A lower bound from overlapping impurity models for a C₁₂H₁₂ hydrocarbon with one square in the Hubbard model

The molecule is C₁₂H₁₂, with the SMILES C=CC=CC1=CC=C1C(=C)C=C. Its 12 carbons, numbered in that order, have one π orbital each, and the 12 bonds are 1–2–…–10, 11–12, 5–8 and 9–11. The Hamiltonian is H = −t Σ hᵢⱼ + U Σ nᵢ↑nᵢ↓, where hᵢⱼ = Σσ (c†ᵢσ cⱼσ + h.c.) hops along a bond. Here t = 1 and U = 2, so energies are in units of t.

We bound E₀, the lowest energy of this finite lattice model with 12 π electrons, by writing H as small impurity models plus free electrons.

Bounds are rounded outwards (lower ones down, upper ones up). Gaps and their percentages come from the printed numbers.

The Hückel levels are ±2.362, ±1.732, ±1.508, ±0.826, ±0.680 and 0 (twice), so 12 free electrons leave an open shell, with two in the two orbitals at 0. The best determinant found, which breaks spin symmetry with |n↑ − n↓| up to 0.66, gives −8.796 and a Lanczos vector of spin 0 over 853,776 determinants gives E₀ ≤ −9.532. The difference, 0.736, serves as the correlation energy.

Let P be the spin-summed density matrix of free electrons at a temperature τ. For τ = 0.3, the best of seven tried for single atoms, the chemical potential is 0.00 and the occupations, each rounded from its full value, are over 1.99, 1.99 (×2), 1.88, 1.81, 1.00 (×2), 0.19, 0.12, 0.01 (×2) and under 0.01. In P, atom i is tied to just one other orbital, its bath fᵢ ∝ Σ Pᵢⱼcⱼ over j ≠ i. Since 2n↑n↓ = (n − 1)² + (n − 1), we take from H, for each atom, the two-orbital piece (nᵢ − 1)² − vΣσ(c†ᵢσfᵢσ + h.c.), with fᵢ normalized. What remains has no interaction, and the lowest energies of all the parts add up to a lower bound, although the fᵢ overlap. A piece's lowest energy is 0.5 − √(0.25 + 4v²). Below, fᵢ is row i of 100P, rounded and without its smallest entries; v is tuned; and the slack is the piece's mean in the trial state less its bound.

atom | fᵢ ∝ | v | energy ≥ | slack
1 | 76c₂ − 21c₄ + 5c₆ + 3c₈ | 0.28 | −0.2508 | 0.069
2 | 76c₁ + 55c₃ − 13c₅ + 8c₇ | 0.58 | −0.7632 | 0.040
3 | 63c₄ + 55c₂ − 10c₆ − 7c₈ + 3c₁₀ | 0.37 | −0.3931 | 0.111
4 | 63c₃ + 59c₅ − 25c₇ − 21c₁ − 4c₉ | 0.46 | −0.5471 | 0.052
5 | 59c₄ + 44c₆ + 37c₈ − 13c₂ − 7c₁₀ − 4c₁₁ | 0.36 | −0.3766 | 0.127
6 | 59c₇ + 44c₅ − 18c₉ − 10c₃ + 9c₁₂ + 5c₁ | 0.24 | −0.1932 | 0.110
7 | 59c₆ + 48c₈ − 25c₄ − 11c₁₀ + 8c₂ − 6c₁₁ | 0.3 | −0.2811 | 0.103
8 | 49c₉ + 48c₇ + 37c₅ − 14c₁₂ − 7c₃ + 3c₁ | 0.29 | −0.2658 | 0.136
9 | 67c₁₀ + 49c₈ + 44c₁₁ − 18c₆ − 4c₄ | 0.62 | −0.8371 | 0.057
10 | 67c₉ − 23c₁₂ − 11c₇ − 7c₅ + 3c₃ | 0.25 | −0.2072 | 0.084
11 | 82c₁₂ + 44c₉ − 6c₇ − 4c₅ | 0.5 | −0.6181 | 0.032
12 | 82c₁₁ − 23c₁₀ − 14c₈ + 9c₆ | 0.3 | −0.2811 | 0.034

The 12 pieces add up to at least −5.0144. H's one-body matrix less theirs has eigenvalues e = ±1.537, ±0.727, ±0.577, ±0.053, ±0.003 and ±0.0002, and the remainder is Σ e(n − 1) over those orbitals. With 12 electrons Σ e(n − 1) is at least −5.795, so E₀ ≥ −5.795 − 5.0144 = −10.8094. The 12 pieces' slacks add up to 0.955, which is 75% of the 1.2774 between this and the upper bound.

With P unrounded, τ sets how far the baths reach. A piece can also be a bond with its baths (orthogonalized to it and each other), any one-body terms and tuned shares of U. Each bound is found and verified in about 0.2 s for atoms and 0.8 s for bonds, and gaps are shares of the correlation energy.

τ | neighbours' share of Σ Pᵢⱼ², i ≠ j | E₀ ≥ from 12 atoms | gap | E₀ ≥ from 12 bonds | gap
0.1 | 91% | −10.864 | 181% | −10.197 | 90%
0.2 | 91% | −10.832 | 177% | −10.172 | 87%
0.3 | 94% | −10.781 | 170% | −10.117 | 79%
0.5 | 97% | −10.787 | 171% | −10.024 | 67%
0.7 | 98% | −10.877 | 183% | −9.991 | 62%
1 | 99% | −11.007 | 200% | −10.003 | 64%
2 | 99.9% | −11.178 | 224% | −10.066 | 73%

Without baths, the bounds and gaps are −14.217 (637%) for atoms, −12.576 (414%) for bonds, −11.039 (205%) for triples and −10.260 (99%) for connected sets of four. At best, −9.991 ≤ E₀ ≤ −9.532. At other U, the best of those temperatures give:

U | best determinant | E₀ ≤ | τ | E₀ ≥ from atoms | gap | τ | E₀ ≥ from bonds | gap
0.5 | −12.797 | −12.854 | 0.1 | −13.218 | 639% | 0.3 | −13.020 | 291%
1 | −11.400 | −11.621 | 0.2 | −12.305 | 310% | 0.5 | −11.932 | 141%
4 | −5.457 | −6.658 | 1 | −8.436 | 148% | 1 | −7.153 | 41%
8 | −2.927 | −3.908 | 2 | −5.443 | 156% | 2 | −4.246 | 34%